BeB⁸⁺ at a bond length of 0.25: from a local energy fitted at a few configurations to a proof

An electron moves around two fixed nuclei on the z axis: A, of charge 5, at z = −0.125, and B, of charge 4, at z = 0.125. The boron nucleus is A, not B. The electron's distances are a from A and b from B. E is the ground-state energy. In atomic units, without the constant Coulomb energy between A and B,
  H = −∇²/2 + V, with V = −5/a − 4/b.
A large variational calculation gives E ≈ −28.4036 (computed), and the continuum starts at 0. The task is to prove a lower bound without a basis set.

Use the prolate spheroidal coordinates λ = 4(a + b) and μ = 4(a − b), and let p = λ² − μ², so that λ ≥ 1, −1 ≤ μ ≤ 1 and V = 8μ/p − 72λ/p. The lowest state is unique and has no nodes, so it is a function of λ and μ. With Δ = ∇²,
  |∇λ|² = 64(λ² − 1)/p, |∇μ|² = 64(1 − μ²)/p, ∇λ·∇μ = 0, Δλ = 128λ/p, Δμ = −128μ/p.

The local energy of φ = exp(−S) is
  W = Hφ/φ = V + ΔS/2 − |∇S|²/2.
For any state ψ of this form, integration by parts gives ⟨ψ|H − W|ψ⟩ = ∫|∇ψ − ψ∇φ/φ|²/2 ≥ 0, so E ≥ inf W (Barta's inequality). Here S must be finite inside the region. It may have cusps, but no kink across a surface, which would add a delta function to W. It is easy to choose the coefficients that maximize the lowest W on a sample of configurations, but that proves nothing, since the optimum tends to push W down wherever it is not sampled. So minimize W numerically to find a counterexample, a simple configuration where W is lower, add it to the sample, and optimize again. The coefficients are rounded one at a time, optimizing the rest again. Rounding can lower W a little. The final bound is a round number just below inf W, and its gap to E comes from the printed numbers. Where W can diverge, the constraint is that its leading coefficient is not negative. Limits are for ε → 0⁺.

Take S = αλ + βμ + γμ² + δλ/(2 + λ), for which
  W = 64γ(1 − μ²)/p + 8(8α − 9)λ/p + 8(1 − 8β)μ/p − 128γμ²/p + 64δλ/(p(2 + λ)) − 64δ(λ² − 1)/(p(2 + λ)²) − 64δλ²/(p(2 + λ)²) + 64δλ(λ² − 1)/(p(2 + λ)³) − 32(α + δ/(2 + λ) − δλ/(2 + λ)²)²(λ² − 1)/p − 32(1 − μ²)(β + 2γμ)²/p.
The last two terms of S were picked by scanning about 35 simple ones, with constants sized from the variational wave function. That scan already optimized S over all configurations, and proved E ≥ −28.68 with
  S = 0.924λ + 0.148μ − 0.15μ² − 0.34λ/(2 + λ).
Here the coefficients are found again from a sample, and the known optimum's gap to E sets how finely to round, and when to stop.

Begin with a sample of typical configurations, drawn at random from the variational wave function and moved to the nearest points of a coarse grid:
  λ = 1.2, μ = −0.5 (0.088 from A): W ≈ −75.97 + 64.54α + 26.89β + 13.45γ + 11.16δ − (3.44α + 0.6718δ)² − (4.491β − 4.491γ)²
  λ = 1.2, μ = −1 (on the axis, 0.025 from A): W ≈ −214.55 + 174.55α + 145.45β − 290.91γ + 30.185δ − (5.6569α + 1.1049δ)²
  λ = 2, μ = −0.5 (0.19 from A): W = −25.6α² − 6.4αδ − 6.4β² + 12.8βγ − 6.4γ² − 0.4δ² + 512α/15 + 128β/15 + 64γ/15 + 8δ/3 − 592/15
  λ = 2, μ = 1 (on the axis, 0.13 from B): W = −32α² − 8αδ − δ²/2 + 128α/3 − 64β/3 − 128γ/3 + 10δ/3 − 136/3
  λ = 1.5, μ = −0.5 (0.13 from A): W ≈ −56 + 48α + 16β + 8γ + 5.971δ − (4.472α + 0.7301δ)² − (3.464β − 3.464γ)²

Round 1. The best coefficients for the sample are about δ = −11.6, γ = −0.15, β = 0.194 and α = 2.869, and the lowest W in it is then −23.77. That is above the computed E, so W must be lower somewhere else.
A counterexample is λ = 1, μ = 1 − ε (at B), where
  εW → 32α − 32β − 64γ + 64δ/9 − 32.
With these coefficients that is −19, so W → −∞. Add it to the sample.

Round 2. The best coefficients for the sample are about δ = −5.8, γ = −0.23, β = 0.091 and α = 1.9203, and the lowest W in it is then −26.83. That is above the computed E, so W must be lower somewhere else.
A counterexample is λ = 1, μ = ε − 1 (at A), where
  εW → 32α + 32β − 64γ + 64δ/9 − 40.
With these coefficients that is −2.2, so W → −∞. Add it to the sample.

Round 3. The best coefficients for the sample are about δ = −5.6, γ = −0.243, β = 0.126 and α = 1.8851, and the lowest W in it is then −26.84. That is above the computed E, so W must be lower somewhere else.
A counterexample is λ = 1/ε + 1, μ = 0 (far away, in the midplane), where
  W → −32α².
With these coefficients that is −113.7. Add it to the sample.

Round 4. The best coefficients for the sample are about δ = −0.453, γ = −0.16, β = 0.164 and α = 0.945, and the lowest W in it is then −28.58.
A counterexample is λ = 1, μ = 0.9 (between A and B, 0.013 from B), where
  W ≈ −341.05 + 336.84α − 303.16β − 481.68γ + 74.854δ − (5.6569β + 10.182γ)².
With these coefficients that is −29.79. Add it to the sample.

Round 5. The best coefficients for the sample are about δ = −0.45, γ = −0.15, β = 0.144 and α = 0.9447, and the lowest W in it is then −28.59.
A counterexample is λ = 7, μ = 1 (on the axis, 0.75 from B), where
  W ≈ −10.3 + 9.33α − 1.33β − 2.67γ + 0.0549δ − (5.66α + 0.14δ)².
With these coefficients that is −29.22. Add it to the sample.

Round 6. The best coefficients for the sample are about δ = −0.378, γ = −0.15, β = 0.147 and α = 0.931, and the lowest W in it is then −28.64.
A counterexample is λ = 1, μ = −0.5 (between A and B, 0.063 from A), where
  W = −32β² + 64βγ − 32γ² + 256α/3 + 128β/3 + 64γ/3 + 512δ/27 − 304/3.
With these coefficients that is −28.81. Add it to the sample.

Round 7. The best coefficients for the sample are about δ = −0.37, γ = −0.15, β = 0.148 and α = 0.9307, and the lowest W in it is then −28.66.
A counterexample is λ = 3, μ = 1 (on the axis, 0.25 from B), where
  W ≈ −26 + 24α − 8β − 16γ + 0.896δ − (5.657α + 0.4525δ)².
With these coefficients that is −28.76. Add it to the sample.

Round 8. The best coefficients for the sample are about δ = −0.345, γ = −0.15, β = 0.148 and α = 0.925, and the lowest W in it is then −28.67.
No configuration is much lower now. With S = 0.925λ + 0.148μ − 0.15μ² − 0.345λ/(2 + λ), the inequality W ≥ −28.68, with its denominators cleared, was verified rigorously for all configurations by Bernstein subdivision. That proves E ≥ −28.68, which leaves a gap of 0.28 to the computed E. This bound is the same as the one that the scan had already proved. Without rounding, the lowest W in the sample could reach −28.66 (computed). So no coefficients can give more than about that, and the rest of the gap needs more terms.